A one-dimensional cluster A₃B₃ with contact forces

The real line holds three bosons A of mass 2 and three bosons B of mass 1. H = Σpᵢ²/2mᵢ + Σgᵢⱼδ(xᵢ − xⱼ) over 15 pairs (ħ = 1), where g(AA) = 1, g(AB) = −2 and g(BB) = 2. Is A₃B₃ stable, and where is the bottom E of its spectrum?

Decimal bounds, including those on the margin of stability, are rounded outwards (lower ones down, upper ones up). Percentages come from the printed bounds.

A pair of reduced mass μ has the cusp exp(−κ|x|), with κ = −μg: κ(AA) = −1 × 1 = −1, κ(AB) = 2 × 2/3 = 4/3 and κ(BB) = −2 × 1/2 = −1. So AB is bound at −½ × 4/3 × 2 = −4/3.

Hall–Post: the internal kinetic energy is the sum of the pairs' relative ones with weights (mᵢ + mⱼ)/9, and each weight divides that pair's energy. Dropping the AA and BB repulsion leaves E ≥ −9 × (4/3)/(1/3) = −36.

Barta: E is at least the least Hψ/ψ of any positive ψ. The product ψ of the 15 cusps cancels every δ, and decays in each gap at the rate a = Σκ of the pairs spanning it. With vᵢ = −∂ᵢ ln ψ/mᵢ, the ten orderings up to reflection have
ordering | a | v | Hψ/ψ = −Σ½mv² | probability, rounded to sum to 1
AAABBB | 2, 6, 12, 6, 2 | −1, −2, −3, 6, 4, 2 | −42 | 0.0022
AABABB | 2, 6, 8/3, 6, 2 | −1, −2, 10/3, −5/3, 4, 2 | −70/3 | 0.0099
AABBAB | 2, 6, 8/3, 4/3, 2 | −1, −2, 10/3, 4/3, −1/3, 2 | −122/9 | 0.0449
AABBBA | 2, 6, 8/3, 4/3, 2 | −1, −2, 10/3, 4/3, −2/3, 1 | −38/3 | 0.0449
ABAABB | 2, 4/3, 8/3, 6, 2 | −1, 2/3, −2/3, −5/3, 4, 2 | −130/9 | 0.0449
ABABAB | 2, 4/3, 8/3, 4/3, 2 | −1, 2/3, −2/3, 4/3, −1/3, 2 | −14/3 | 0.2020
ABABBA | 2, 4/3, 8/3, 4/3, 2 | −1, 2/3, −2/3, 4/3, −2/3, 1 | −34/9 | 0.2021
ABBAAB | 2, 4/3, 8/3, 4/3, 2 | −1, 2/3, −4/3, 2/3, −1/3, 2 | −14/3 | 0.2021
BAAABB | 2, 4/3, 8/3, 6, 2 | −2, 1/3, −2/3, −5/3, 4, 2 | −46/3 | 0.0449
BAABAB | 2, 4/3, 8/3, 4/3, 2 | −2, 1/3, −2/3, 4/3, −1/3, 2 | −50/9 | 0.2021
The least value, in AAABBB, proves E ≥ −42. The probabilities go as 1/Πa, and averaging with their unrounded values gives E ≤ −2982/451 ≤ −6.6119.

The v need not be a gradient. Squaring ∂ᵢ + mᵢvᵢ proves E ≥ −max Σ½mv² whenever the separation speeds of two neighbours, before and after their exchange, add up to at least −2g: −2 for AA, 4 for AB and −4 for BB. The optimum rounds to this, with v reversed and negated in mirror images.
ordering | v | Σ½mv²
AAABBB | 0, −0.64, −1.64, 3.29, 1.29, 0.01 | 9.34335
AABABB | −0.8, −1.8, 1.05, 0.12, 2.96, 0.96 | 9.28725
AABBAB | −0.92, −1.92, 1.8, −0.2, 0.96, 2.12 | 9.3416
AABBBA | −0.6, −1.6, 2.55, 0.55, −1.45, 1.39 | 9.30585
ABAABB | −1.7, −0.7, 0.45, −0.55, 3.16, 1.16 | 9.3056
ABABAB | −2.04, −0.66, −0.38, 0.75, 1.04, 2.64 | 9.37145
ABABBA | −1.98, −0.28, −0.43, 1.57, −0.43, 1.97 | 9.3503
ABBAAB | −1.84, 0.29, −1.71, 1.16, 0.16, 2.46 | 9.2867
BAAABB | −2.26, 0.74, −0.26, −1.26, 2.89, 0.89 | 9.3287
BAABAB | −2.71, −0.09, −1.09, 0.91, 0.76, 2.63 | 9.31835
In BAAABB, for instance, BA has 3 + 1 = 4 with ABAABB, AA has 2 × (−1) = −2, AB has 4.15 − 0.15 = 4 with BAABAB and BB has 2 × (−2) = −4. Hence E ≥ −9.37145.

For an upper bound, let the rate in a gap depend freely on the two groups that it separates: a = 3 for A–A₂B₃, 2.2 for B–A₃B₂, 6.1 for A₂–AB₃, 2.8 for AB–A₂B₂, 5.4 for B₂–A₃B, 9.6 for A₃–B₃ and 3.9 for A₂B–AB₂.
ordering | probability, rounded to sum to 1 | v | Σ½mv² | contacts Σga
AAABBB | 0.0150 | −1.5, −1.55, −1.75, 4.2, 3.2, 2.2 | 24.08 | 3 + 6.1 − 19.2 + 10.8 + 4.4 = 5.1
AABABB | 0.0369 | −1.5, −1.55, 2.2, −0.75, 3.2, 2.2 | 15.18 | 3 − 12.2 − 7.8 − 10.8 + 4.4 = −23.4
AABBAB | 0.0711 | −1.5, −1.55, 2.2, 1.1, 0.3, 2.2 | 10.19 | 3 − 12.2 + 7.8 − 5.6 − 4.4 = −11.4
AABBBA | 0.0522 | −1.5, −1.55, 2.2, 1.1, −0.2, 1.5 | 9.948 | 3 − 12.2 + 7.8 + 5.6 − 6 = −1.8
ABAABB | 0.0803 | −1.5, 0.2, −0.55, −0.75, 3.2, 2.2 | 10.68 | −6 − 5.6 + 3.9 − 10.8 + 4.4 = −14.1
ABABAB | 0.1550 | −1.5, 0.2, −0.55, 1.1, 0.3, 2.2 | 5.688 | −6 − 5.6 − 7.8 − 5.6 − 4.4 = −29.4
ABABBA | 0.1136 | −1.5, 0.2, −0.55, 1.1, −0.2, 1.5 | 5.448 | −6 − 5.6 − 7.8 + 5.6 − 6 = −19.8
ABBAAB | 0.1550 | −1.5, 0.2, −1.1, 0.55, 0.3, 2.2 | 5.688 | −6 + 5.6 − 7.8 + 2.8 − 4.4 = −9.8
BAAABB | 0.1096 | −2.2, −0.3, −0.55, −0.75, 3.2, 2.2 | 10.92 | −4.4 + 2.8 + 3.9 − 10.8 + 4.4 = −4.1
BAABAB | 0.2113 | −2.2, −0.3, −0.55, 1.1, 0.3, 2.2 | 5.928 | −4.4 + 2.8 − 7.8 − 5.6 − 4.4 = −19.4
The unrounded entries give E ≤ −7.8460, and sums of 3, 8 and 24 such functions, which lack in–out correlation between identical particles, give −7.8842, −7.9819 and −8.0260 (0.70 s).

Against E ≤ −8.0260, relative gaps are 349% for Hall–Post, 423% for Barta and 16% for the unrounded v, whose bound is −9.3231 (20 ms). Dropping the AA repulsion lowers that to −12.398. Dropping the BB repulsion lowers that to −14.921. Uncertified, the optimum's multipliers (and the trial state) give probability 0.149 (0.201) to BAABAB, 0.106 (0.152) to ABBAAB and 0.099 (0.152) to ABABAB, the trial state's three likeliest orderings, while ⟨δ⟩ is 0.62 (0.88) for AA, 1.31 (1.26) for AB and 0.52 (0.67) for BB.

The same bound on the fragments gives thresholds of at least −6.9365 for B + A₃B₂, at least −5.8346 for AB + A₂B₂, at least −5.7394 for A + A₂B₃, at least −4.8330 for A₂B + AB₂, at least −3.7936 for B₂ + A₃B, at least −2.6286 for A₂ + AB₃ and 0 for A₃ + B₃. So A₃B₃ is stable, by at least 1.0895, or about 14% of |E|.